Ground-space overlaps and the gap of a 4-state chain with a matrix-product ground state

On an infinite chain with the states |0⟩, |1⟩, |2⟩, |3⟩, Ω has amplitudes ⋯A(s₁)A(s₂)⋯, where
A(0) = [[0,1], [−1,0]]
A(1) = [[1,1], [−1,0]]
A(2) = [[0,1], [1,−1]]
A(3) = [[1,0], [0,1]]
In H = Σhᵢ, each h projects 2 adjacent sites on the kernel of their density matrix in Ω. Bound the bulk gap Δ.

All bounds are rounded outwards (lower ones down, upper ones up). Percentages come from the printed bounds.

The entries of A(s₁)A(s₂) give the 2-site states that occur in Ω:
(1,1): −|00⟩ − |01⟩ + |02⟩ − |10⟩ + |12⟩ + |13⟩ − |20⟩ − |21⟩ + |22⟩ + |31⟩ + |33⟩
(1,2): −|02⟩ + |03⟩ + |10⟩ + |11⟩ + |13⟩ − |22⟩ + |23⟩ + |30⟩ + |31⟩ + |32⟩
(2,1): −|01⟩ − |03⟩ − |11⟩ − |13⟩ + |20⟩ + 2|21⟩ − |22⟩ + |23⟩ − |30⟩ − |31⟩ + |32⟩
(2,2): −|00⟩ − |01⟩ − |02⟩ − |10⟩ − |11⟩ − |12⟩ + |20⟩ + |21⟩ + 2|22⟩ − |23⟩ − |32⟩ + |33⟩
They span 4 of 16 dimensions. Products of length 1 span all 2×2 matrices and 2 sites have exactly 4 zero-energy states. So on any longer stretch those differ only by their end indices, and Ω is the infinite chain's only one.

Lower bounds. Let εₘ be the least nonzero level of m consecutive terms with open ends. Terms more than 1 apart commute, so their products are ≥ 0, and ‖h‖ ≤ 1. Squaring the block and adding its translates, as Knabe did, then gives Δ ≥ (mεₘ − 1)/(m − 1), which no length below makes positive. Gosset and Mozgunov's weights j(m + 1 − j) on the terms give (25/21)(ε₄ − 1/5) at m = 4. A semidefinite program also finds a γ for which H² − γH splits into positive m-term pieces and positive distant products, so Δ ≥ γ.
m | largest matrix | εₘ ≥ | Gosset–Mozgunov | unknowns in the program | γ | seconds
2 | 64 | 0.2509 | none | 78 | fails (≈ −0.0093) | 0.04
3 | 256 | 0.2565 | none | 1830 | 0.1943 | 4
4 | 1024 | 0.2394 | 0.0469 | – | not run | 1

The transfer map E(X) = ΣA(s)XA(s)ᵀ is [[2,1,1,3], [−1,1,−1,−1], [−1,−1,1,−1], [3,−1,−1,2]] on X₁₁,X₁₂,X₂₁,X₂₂. From (x + 1)x(x − 2)(x − 5) = 0 its top eigenvalue is λ = 5, with left eigenvector L = diag(1, 1) and right R = [[13,−6], [−6,17]]. The next in modulus is 2, so the correlation length is 1.09.

Inner products of n-site ground states are entries of Eⁿ:
E²: [[11,−1,−1,10], [−5,2,−2,−5], [−5,−2,2,−5], [14,1,1,15]]
E³: [[54,1,1,55], [−25,4,−4,−25], [−25,−4,4,−25], [71,−1,−1,70]]
E⁴: [[271,−1,−1,270], [−125,8,−8,−125], [−125,−8,8,−125], [354,1,1,355]]
E⁵: [[1354,1,1,1355], [−625,16,−16,−625], [−625,−16,16,−625], [1771,−1,−1,1770]]
They fix δ = ‖G_XY G_YZ − G_XYZ‖, where G projects on the zero-energy states of adjacent stretches X, Y, Z. Following Fannes, Nachtergaele and Werner, cover the chain by blocks XY of m terms, s = |X| = |Z| sites apart. Each is at least εₘ(1 − G), and those projectors add up to an operator with gap at least 1 − 2δ. Averaging over the s placements gives Δ ≥ (s/m)εₘ(1 − 2δ):
2+1+2 sites: δ ≤ 0.662, no bound
2+2+2 sites: δ ≤ 0.167, Δ ≥ (2/3)·0.2565·0.666 ≥ 0.113
3+2+3 sites: δ ≤ 0.169, Δ ≥ (3/4)·0.2394·0.662 ≥ 0.118
Nachtergaele's martingale method instead sorts an excitation by the leftmost site Z at which it leaves the ground space. If YZ has n sites and m terms, X is infinite and δ√n < 1, then Δ ≥ εₘ(1 − δ√n)²/m:
∞+2+1 sites: δ ≤ 0.18, δ√3 ≤ 0.312, Δ ≥ 0.2509·0.688²/2 ≥ 0.0593
∞+3+1 sites: δ ≤ 0.0713, δ√4 ≤ 0.143, Δ ≥ 0.2565·0.857²/3 ≥ 0.0627
∞+4+1 sites: δ ≤ 0.0264, δ√5 ≤ 0.06, Δ ≥ 0.2394·0.94²/4 ≥ 0.0528

One site has density matrix [[30,24,−2,0], [24,31,−8,13], [−2,−8,59,−29], [0,13,−29,30]]/150. A single mode Σₓe^(ikx)(Oₓ − ⟨O⟩)Ω is orthogonal to Ω, so Δ is at most its energy f/S, where f and S are the Fourier sums over all x of ⟨O₀†HOₓ⟩ and of the connected Cₓ = ⟨O₀†Oₓ⟩. Cₓ and S come from unrounded values. The 9 best distinct bounds from the |s⟩⟨t|, with k the best multiple of π/2 or π/3 for each O:
O | ⟨O⟩ | C₀, C₁, C₂ | f | k | S | Δ ≤
|0⟩⟨2| | −1/75 | 0.393, −226/5625, 0.0268 | 0.506 − 0.0403 cos k | π | 0.532 | 1.03
|0⟩⟨3| | 0 | 1/5, 1/25, 2/125 | 0.26369 + 0.032642 cos k | 0 | 1/3 | 0.889
|1⟩⟨3| | 13/150 | 0.192, 0.0338, 0.0133 | 0.2670 + 0.02864 cos k | 0 | 0.3036 | 0.974
|2⟩⟨0| | −1/75 | 0.200, −226/5625, 0.0268 | 0.2042 − 0.04949 cos k | π | 0.3388 | 0.749
|2⟩⟨1| | −4/75 | 0.204, −151/5625, 77/5625 | 0.211 − 0.0251 cos k | π | 0.286 | 0.826
|2⟩⟨2| | 59/150 | 0.239, 0.0413, 83/22500 | 0.323 + 0.0108 cos k | 0 | 0.327 | 1.03
|2⟩⟨3| | −29/150 | 0.163, 0.0413, 0.00476 | 0.185 + 0.0754 cos k | 0 | 0.253 | 1.03
|3⟩⟨0| | 0 | 1/5, 1/25, 2/125 | 0.2822 + 0.03020 cos k | 0 | 1/3 | 0.938
|3⟩⟨1| | 13/150 | 0.199, 0.0338, 0.0133 | 0.2956 + 0.01720 cos k | 0 | 0.3103 | 1.01
Optimizing a plane wave of one tensor that replaces the A's on 1, 2, 3, 4 sites (12, 48, 192, 768 parameters, 4 s) gives Δ ≤ 0.217, 0.2034, 0.2027, 0.2026 at k = 0.

So 0.1943 ≤ Δ ≤ 0.2026, a width of 4.1% of the upper bound. Overlapping blocks reach 58% of the upper bound, and the martingale method 31%.